Covering a molecule with small reduced density matrices: 7 electrons in 8 orbitals of Ti(NH)₂⁻

Ti(NH)₂⁻, linear at the metal. It lies along z. Bond lengths in Å: Ti–N2, Ti–N4 1.72. We keep 7 electrons in 8 localized ROHF/def2-SVP orbitals of the doublet, and freeze the other 32. Filled in the mean field: 1 = σ(Ti–N2), 2 = πx(Ti–N2), 3 = πy(Ti–N2). Half filled: 4 = sd(Ti). Empty: 5 = dxy(Ti), 6 = σ*(N2–Ti–N4), 7 = outer πx(Ti–N2), 8 = outer πy(Ti–N2). Outer orbitals lie beyond the valence shells.

H = Σ h_pq E_pq + ½ Σ (pq|rs)(E_pq E_rs − δ_qr E_ps), where E_pq = a_p†a_q + b_p†b_q, and a and b annihilate up and down electrons. Our bounds are for this finite model, defined by these rounded integrals, with h_pq = h_qp, (pq|rs) = (qp|rs) = (rs|pq) and all others zero. Repulsion integrals under 8 were replaced by their mean field. All energies are in millihartree.
h11 = −3624, h22 = −2872, h33 = −2872, h44 = −1678, h55 = −1977, h66 = −1628, h77 = −1906, h88 = −1906, h14 = 94, h16 = −361, h27 = 614, h38 = 614, h46 = −281
(11|11) = 710, (11|22) = 555, (11|33) = 555, (11|44) = 288, (11|55) = 344, (11|66) = 386, (11|77) = 490, (11|88) = 490, (22|22) = 520, (22|33) = 474, (22|44) = 264, (22|55) = 313, (22|66) = 329, (22|77) = 454, (22|88) = 420, (33|33) = 520, (33|44) = 264, (33|55) = 313, (33|66) = 329, (33|77) = 420, (33|88) = 454, (44|44) = 322, (44|55) = 404, (44|66) = 352, (44|77) = 258, (44|88) = 258, (55|55) = 635, (55|66) = 474, (55|77) = 299, (55|88) = 299, (66|66) = 454, (66|77) = 314, (66|88) = 314, (77|77) = 427, (77|88) = 393, (88|88) = 427
(12|12) = 92, (13|13) = 92, (14|14) = 8, (16|16) = 56, (17|17) = 34, (18|18) = 34, (23|23) = 23, (26|26) = 9, (27|27) = 97, (28|28) = 10, (36|36) = 9, (37|37) = 10, (38|38) = 97, (45|45) = 20, (46|46) = 71, (47|47) = 21, (48|48) = 21, (56|56) = 15, (67|67) = 17, (68|68) = 17, (78|78) = 17
(11|14) = −21, (11|16) = 111, (11|27) = −150, (11|38) = −150, (11|46) = 56, (22|14) = −8, (22|16) = 73, (22|27) = −119, (22|38) = −108, (22|46) = 42, (33|14) = −8, (33|16) = 73, (33|27) = −108, (33|38) = −119, (33|46) = 42, (44|14) = −20, (44|16) = −26, (44|27) = −9, (44|38) = −9, (44|46) = 79, (55|14) = −34, (55|16) = −48, (55|27) = −19, (55|38) = −19, (55|46) = 141, (66|14) = −35, (66|16) = −16, (66|27) = −50, (66|38) = −50, (66|46) = 123, (77|16) = 67, (77|27) = −111, (77|38) = −101, (77|46) = 33, (88|16) = 67, (88|27) = −101, (88|38) = −111, (88|46) = 33
(12|17) = −37, (12|24) = 10, (12|26) = 13, (12|35) = 8, (12|47) = 18, (12|67) = −32, (13|18) = −37, (13|25) = 8, (13|34) = 10, (13|36) = 13, (13|48) = 18, (13|68) = −32, (14|27) = 8, (14|38) = 8, (14|46) = −19, (16|27) = −51, (16|38) = −51, (16|46) = −24, (17|26) = −16, (17|67) = 14, (18|36) = −16, (18|68) = 14, (23|78) = 17, (24|47) = 10, (27|38) = 76, (27|46) = −11, (28|37) = 10, (34|48) = 10, (38|46) = −11, (45|56) = 10, (47|58) = 8, (47|67) = −12, (48|57) = 8, (48|68) = −12

We want to raise a lower bound on the energy E of the lowest doublet by treating small clusters of orbitals exactly. Which clusters should they be, and how much does it matter that they agree where they overlap? The variational 2-RDM (two-electron reduced density matrix) lower bound, or bootstrap, is a semidefinite program. Its unknowns are the one- and two-body moments (expectation values), and it minimizes ⟨H⟩ under conditions that the true state meets. The moments that it finds, the minimizer, need not be those of any state. They can be taken real, and averaged over spin rotations and the changes of orbitals' signs that leave H unchanged. For an open shell, averaging over rotations makes the program smaller but the bound weaker. We start with the sum rules ⟨N⟩ = 7, ⟨E_pq N⟩ = 7⟨E_pq⟩ and ⟨S²⟩ = ¾, and with ⟨O†O⟩ ≥ 0 for every O that removes two electrons (the P condition), adds two (Q) or moves one (G). At each step we try several further conditions, and keep the cheapest that gains at least nine tenths as much as the best.

For orbital 1, say, α1 = a1†a1, β1 = b1†b1, α1′ = 1 − α1, n1 = E11, m1 = 2 − n1, q1 = n1 − 1, S1 is its spin, and s1 and d1 project on single and double occupation. A configuration lists the number of electrons in each orbital. The upper bound comes from a trial state, here the lowest doublet eigenvector, at −11152.183. Its main configurations, with their weights rounded down, are 22210000 98.0%, 21110011 0.55%, 20210020 0.31%, 22010002 0.31%, 11210110 0.19%, 12110101 0.19%. Numbers are computed in floating point unless they are called proved. Proved bounds are rounded outwards. Unproved energies and gains can be off by 1 in their last digit, as we round them so that they add up. Working uses the printed numbers, an expectation value given without working uses the unrounded moments, and a 0 may be a small number rounded.

Step 1. P, Q and G give −11157.917, which leaves a gap of 5.734. We show a few of the moments, rounded, in units of 10⁻⁴. We mostly pick ones that differ a lot from the trial state's, or that a test below depends on.
moment | meaning | trial state | minimizer
n5 | electrons in dxy(Ti) | 0 | 91
q4 | excess electrons in sd(Ti) | −5 | 75
s4 | sd(Ti) singly occupied | 9993 | 9899
m1n7 | holes in σ(Ti–N2) times electrons in outer πx(Ti–N2) | 28 | 89
m2n7 | holes in πx(Ti–N2) times electrons in outer πx(Ti–N2) | 213 | 274
q4n5 | excess electrons in sd(Ti) times electrons in dxy(Ti) | 0 | −71
E71² | a pair from σ(Ti–N2) to outer πx(Ti–N2) | −255 | −657
Against the trial state, the minimizer changes the terms of H that move no electrons by +6.99. Among the others, it saves most on moving a pair from σ(Ti–N2) to outer πx(Ti–N2) (−1.37), then a pair from σ(Ti–N2) to outer πy(Ti–N2) (−1.37), then two electrons from σ(Ti–N2) and πx(Ti–N2) to σ*(N2–Ti–N4) and outer πx(Ti–N2) (−1.31).

Erdahl's T1 condition is ⟨O†O + OO†⟩ ≥ 0 for any sum O of products of three annihilators. The three-body terms cancel. T2 is like T1, but for products of a creator followed by two annihilators. The negative eigenvalues of the whole T1 matrix, over spin orbitals, add up to −1113 in those units, with most weight on products of the orbitals 127 (7%), 138 (7%), 445 (5%) and 126 (5%). Those of T2 add up to −3679, led by 7†16 (3%), 8†16 (3%), 7†27 (2%) and 8†38 (2%).

To find the numbered tests, we scan thousands of simple inequalities at the minimizer, and pick a few that it breaks, favouring short ones with a large estimated gain.

(1) This tests a diagonal element of T1 on σ(Ti–N2), πx(Ti–N2) and outer πx(Ti–N2), with u = a1a2a7, writing (u,v) for ⟨u†v + vu†⟩.
(u,u) = ⟨α1α2α7 + α1′α2′α7′⟩ = ⟨α7 + α1′α2′ − α1′α7 − α2′α7⟩ = 86 + 7 − 21 − 85 = −13, which is impossible. The trial state gives 2.7.

(2) X = α1′ + α4 + β4 + α5 + β5 − 1 takes integer values, so X(X − 1) ≥ 0.
⟨½X(X − 1)⟩ = ⟨1 − α1′ − α4 − β4 − α5 − β5 + α1′α4 + α1′β4 + α1′α5 + α1′β5 + α4β4 + α4α5 + β4α5 + α4β5 + β4β5 + α5β5⟩ = 10000 − 52 − 5038 − 5038 − 45 − 45 + 14 + 2 + 2 + 2 + 88 + 6 + 4 + 4 + 6 + 0 = −90, which is impossible. The trial state gives 5.1.

We can ask that a few orbitals have a positive reduced density matrix, with only the electron numbers and spins that the other orbitals can complete. Its higher moments are new unknowns, shared with any other condition on those orbitals.
A condition's cost is its number of Lagrange multipliers: one for an equation or inequality, and r(r + 1)/2 for each spin block with r rows, which makes 6304 for P, Q and G. Its least eigenvalue is that of its matrix at the current minimizer, in the moments' units, with a row for each distinct product of operators. Its gain is the rise in the bound when we add it and solve again. A density matrix has a row for each allowed state. Higher moments are chosen to make the least eigenvalue as large as possible, even where kept conditions share them.
We rank the small sets of orbitals by an estimate of their gain, and try the leading ones and a few others. Once we have kept two sets of four orbitals, we rank only sets of three, and try a set of four only if a test points to it or it was a runner-up in the last step.
condition | cost | least eigenvalue | gain
density matrix of {1,2,7} | 105 | −1.4 | 0.473
density matrix of {1,3,4} | 105 | −2.4 | 0.074
density matrix of {1,4,5} | 105 | −2.4 | 0.803
density matrix of {1,4,6} | 105 | −2.9 | 0.685
density matrix of {2,4,7} | 105 | −1.9 | 0.318
density matrix of {3,6,8} | 105 | −1.0 | 0.112
density matrix of {1,2,4,6} | 944 | −0.72 | 0.906
density matrix of {1,3,4,6} | 944 | −0.72 | 0.906
We keep the density matrix of {1,2,4,6}, and the gap falls to 4.828.

T2′ extends T2 by letting each of its two squares add its own single annihilators, on any of the same orbitals, to O. Braces limit O to some orbitals. Doublet or quartet limits O to that spin. An independent density matrix keeps its higher moments to itself, which matters only if it has two or more orbitals in common with another. Three-positivity is ⟨O†O⟩ ≥ 0 for every O with terms of degree one and three, with the three-body moments as new unknowns.
How much of that density matrix was needed? Each of these follows from it, and is tried in its place.
condition | cost | least eigenvalue | gain | part of its gain
T1 on {1,2,4,6} | 220 | −26 | 0.086 | 9%
quartet T2 on {1,2,4,6} | 300 | −16 | 0.220 | 24%
density matrices of {1,2,4}, {1,2,6}, {1,4,6} and {2,4,6} | 420 | −2.9 | 0.699 | 77%
independent density matrices of {1,2,4}, {1,2,6}, {1,4,6} and {2,4,6} | 420 | – | 0.686 | 76%
T2′ on {1,2,4,6} | 2928 | −34 | 0.453 | 50%
T1 on {1,2,4,6} plus T2′ on {1,2,4,6} | 3148 | – | 0.455 | 50%
three-positivity on {1,2,4,6} | 5732 | −25 | 0.806 | 89%

Step 2.
moment | meaning | trial state | minimizer
d8 | outer πy(Ti–N2) doubly occupied | 35 | 56
n5 | electrons in dxy(Ti) | 0 | 146
s4 | sd(Ti) singly occupied | 9993 | 9878
q4n5 | excess electrons in sd(Ti) times electrons in dxy(Ti) | 0 | −108
E81E63 | electrons from σ(Ti–N2) to outer πy(Ti–N2) and from πy(Ti–N2) to σ*(N2–Ti–N4) | −74 | 179

(3) This tests the amplitude for moving two electrons from πy(Ti–N2) and outer πx(Ti–N2) to πx(Ti–N2) and outer πy(Ti–N2) with the T2 operators u = b8†a2a8 and v = b8†a3a7.
(u,u) = ⟨α2α8β8′ + α2′α8′β8⟩ = ⟨α8 − α2′α8 + α2′β8 − α8β8⟩ = 87 − 15 + 21 − 56 = 37
(v,v) = ⟨α3α7β8′ + α3′α7′β8⟩ = ⟨α7 − α3′α7 + α3′β8 − α7β8⟩ = 84 − 14 + 54 − 25 = 99
(u,v) = ⟨a2†a8†a7a3⟩ = −71
For O = 3u + 2v, (O,O) = 9(37) + 4(99) + 12(−71) = −123, which is impossible. The trial state gives 66.

(4) X = α4 + β4 + α5 + β5 + α6 − 1 takes integer values, so X(X − 1) ≥ 0.
⟨½X(X − 1)⟩ = ⟨1 − α4 − β4 − α5 − β5 − α6 + α4β4 + α4α5 + β4α5 + α4β5 + β4β5 + α4α6 + β4α6 + α5β5 + α5α6 + β5α6⟩ = 10000 − 5006 − 5006 − 73 − 73 − 44 + 67 + 12 + 7 + 7 + 12 + 7 + 8 + 0 + 4 + 2 = −76, which is impossible. The trial state gives 1.5.

condition | cost | least eigenvalue | gain if independent | gain
density matrix of {1,2,7} | 105 | −1.3 | 0.453 | 0.462
density matrix of {1,4,5} | 105 | −1.7 | 0.593 | 0.600
density matrix of {2,4,7} | 105 | −1.7 | 0.368 | 0.370
density matrix of {3,4,8} | 105 | −2.3 | – | 0.349
density matrix of {3,6,8} | 105 | −1.0 | – | 0.146
density matrix of {4,5,6} | 105 | −1.7 | 0.748 | 0.754
density matrix of {1,2,6,7} | 944 | −0.39 | 0.907 | 1.089
density matrix of {1,3,6,8} | 944 | −0.48 | 1.039 | 1.108
density matrix of {2,3,7,8} | 944 | −0.34 | – | 0.921
We keep the density matrix of {1,3,6,8}, and the gap falls to 3.720.

Step 3.
moment | meaning | trial state | minimizer
n5 | electrons in dxy(Ti) | 0 | 124
s4 | sd(Ti) singly occupied | 9993 | 9914
q4n5 | excess electrons in sd(Ti) times electrons in dxy(Ti) | 0 | −83
q4n6 | excess electrons in sd(Ti) times electrons in σ*(N2–Ti–N4) | −9 | −56
E71E62 | electrons from σ(Ti–N2) to outer πx(Ti–N2) and from πx(Ti–N2) to σ*(N2–Ti–N4) | −74 | 32

The negative eigenvalues of T1 add up to −708, led by 127 (12%), 247 (8%), 237 (7%) and 137 (6%). Those of T2 add up to −2853, led by 7†27 (4%), 4†38 (3%), 7†47 (3%) and 5†27 (2%).

(5) X = q4 + n5 + n6, the electrons in sd(Ti), dxy(Ti) and σ*(N2–Ti–N4) less 1, takes integer values, so X² ≥ X.
⟨X⟩ = ⟨q4 + n5 + n6⟩ = −12 + 124 + 83 = 195
⟨X²⟩ = ⟨1 + n5 + n6 − s4 + 2 d5 + 2 d6 + 2 q4n5 + 2 q4n6 + 2 n5n6⟩ = 10000 + 124 + 83 − 9914 + 2(0) + 2(17) + 2(−83) + 2(−56) + 2(17) = 83
⟨½X(X − 1)⟩ = ½(83) − ½(195) = −56, which is impossible. The trial state gives 6.9.

condition | cost | least eigenvalue | gain if independent | gain
density matrix of {1,4,5} | 105 | −1.1 | 0.324 | 0.335
density matrix of {2,3,7} | 105 | −0.59 | – | 0.053
density matrix of {2,4,7} | 105 | −1.5 | 0.319 | 0.330
density matrix of {2,6,7} | 105 | −0.78 | 0.225 | 0.226
density matrix of {3,4,8} | 105 | −2.8 | 0.095 | 0.109
density matrix of {4,5,6} | 105 | −1.1 | 0.440 | 0.443
We keep the density matrix of {4,5,6}, and the gap falls to 3.277.

Step 4.
moment | meaning | trial state | minimizer
n5 | electrons in dxy(Ti) | 0 | 111
s4 | sd(Ti) singly occupied | 9993 | 9944
m1n7 | holes in σ(Ti–N2) times electrons in outer πx(Ti–N2) | 28 | 74
m2n7 | holes in πx(Ti–N2) times electrons in outer πx(Ti–N2) | 213 | 257
E72E83 | electrons from πx(Ti–N2) to outer πx(Ti–N2) and from πy(Ti–N2) to outer πy(Ti–N2) | −1462 | −1557
Against the trial state, the minimizer changes the terms of H that move no electrons by +6.23. Among the others, it saves most on moving two electrons from πx(Ti–N2) and πy(Ti–N2) to outer πx(Ti–N2) and outer πy(Ti–N2) (−1.45), then an electron from πx(Ti–N2) to outer πx(Ti–N2) (−1.15), then two electrons from σ(Ti–N2) and πx(Ti–N2) to σ*(N2–Ti–N4) and outer πx(Ti–N2) (−0.93).

(6) This tests the amplitude for moving two electrons from πx(Ti–N2) and σ*(N2–Ti–N4) to σ(Ti–N2) and outer πx(Ti–N2) with the T1 operators u = a1a2b7, v = a1b2a7 and w = a2b2a6.
(u,u) = ⟨α1α2β7 + α1′α2′β7′⟩ = ⟨β7 + α1′α2′ − α1′β7 − α2′β7⟩ = 83 + 7 − 21 − 47 = 22
(v,v) = ⟨α1β2α7 + α1′β2′α7′⟩ = ⟨α7 + α1′β2′ − α1′α7 − β2′α7⟩ = 83 + 14 − 16 − 47 = 34
(w,w) = ⟨α2β2α6 + α2′β2′α6′⟩ = ⟨α6 + α2′β2′ − α2′α6 − β2′α6⟩ = 41 + 43 − 9 − 13 = 62
(u,v) = ⟨−a2†b7†b2a7⟩ = −35
(u,w) = ⟨a1†b7†b2a6⟩ = −23
(v,w) = ⟨a1†a7†a6a2⟩ = 41
For O = 3u + 3v − w, (O,O) = 9(22) + 9(34) + 62 + 18(−35) − 6(−23) − 6(41) = −172, which is impossible. The trial state gives 57.

condition | cost | least eigenvalue | gain if independent | gain
density matrix of {1,4,5} | 105 | −0.04 | 0.002 | 0.020
density matrix of {1,5,8} | 105 | 0.01 | 0.000 | 0.000
density matrix of {2,4,7} | 105 | −1.2 | 0.250 | 0.251
density matrix of {2,6,7} | 105 | −0.44 | 0.076 | 0.077
density matrix of {2,7,8} | 105 | −0.77 | – | 0.072
density matrix of {1,2,6,7} | 944 | −0.29 | 0.640 | 0.721
The last addition has cut the gain of the density matrix of {1,4,5} from 0.335 to 0.020. We keep the density matrix of {1,2,6,7}, and the gap falls to 2.556.

Step 5. The unit is now 10⁻⁵.
moment | meaning | trial state | minimizer
d8 | outer πy(Ti–N2) doubly occupied | 349 | 445
n5 | electrons in dxy(Ti) | 0 | 728
S2·S4 | spin correlation of πx(Ti–N2) and sd(Ti) | −22 | −194
E43E84 | electrons from πy(Ti–N2) to sd(Ti) and from sd(Ti) to outer πy(Ti–N2) | −2689 | −6807
E72E83 | electrons from πx(Ti–N2) to outer πx(Ti–N2) and from πy(Ti–N2) to outer πy(Ti–N2) | −14624 | −15321

The negative eigenvalues of T1 add up to −4585, led by 348 (8%), 247 (7%), 237 (6%) and 238 (5%). Those of T2 add up to −19528, led by 4†38 (3%), 8†27 (3%), 7†38 (3%) and 7†47 (3%).

(7) This tests the amplitude for moving an electron from πy(Ti–N2) to outer πy(Ti–N2) with the T2 operators u = b8†a3a8, v = b6†a3a6 and w = b4†a4a8.
(u,u) = ⟨α3α8β8′ + α3′α8′β8⟩ = ⟨α8 − α3′α8 + α3′β8 − α8β8⟩ = 861 − 807 + 481 − 445 = 90
(v,v) = ⟨α3α6β6′ + α3′α6′β6⟩ = ⟨α6 − α3′α6 + α3′β6 − α6β6⟩ = 387 − 73 + 125 − 149 = 290
(w,w) = ⟨α4β4′α8 + α4′β4α8′⟩ = ⟨β4 − α4β4 + α4α8 − β4α8⟩ = 49870 − 65 + 378 − 353 = 49830
(u,v) = ⟨−a6†b8†b6a8⟩ = −120
(u,w) = ⟨−a4†b8†b4a3⟩ = 2313
(v,w) = 0
For O = 20u + 7v − w, (O,O) = 400(90) + 49(290) + 49830 + 280(−120) − 40(2313) − 14(0) = −26080, which is impossible. The trial state gives 39298.

condition | cost | least eigenvalue | gain if independent | gain
density matrix of {2,4,7} | 105 | −16 | 0.125 | 0.155
density matrix of {2,7,8} | 105 | −4.6 | 0.023 | 0.029
density matrix of {3,4,8} | 105 | −22 | 0.108 | 0.142
density matrix of {3,4,6,8} | 944 | −5.6 | 0.278 | 0.372
We keep the density matrix of {3,4,6,8}, and the gap falls to 2.184.

These five additions cost 3881. Leaving out each addition in turn would lose 0.634, 0.512, 0.143, 0.773 and 0.372. For comparison, P, Q and G would leave 2.403 with all of T1 at a cost of 15792, or 0.178 with all of T2′ at a cost of 164856.

For the member of the multiplet with Sz = S, which S₊ annihilates, instead of the average over rotations, P, Q and G alone would cost 18200 and leave an energy gap of 3.597.

For the conditions that we kept, the Lagrange multipliers write H as a constant plus terms with nonnegative expectation values (a sum-of-squares certificate, too long to print). Rounding them and the trial state, checking in exact arithmetic and rounding the result outwards proves −11154.367 ≤ E ≤ −11152.182.
Evaluating the certificate in the trial state shows where the remaining gap is, rounded so as to add up: 0.381 in P, 0.072 in Q, 1.145 in G, 0.219 in the density matrix of {1,2,4,6}, 0.151 in the density matrix of {1,3,6,8}, 0.021 in the density matrix of {4,5,6}, 0.107 in the density matrix of {1,2,6,7} and 0.088 in the density matrix of {3,4,6,8}.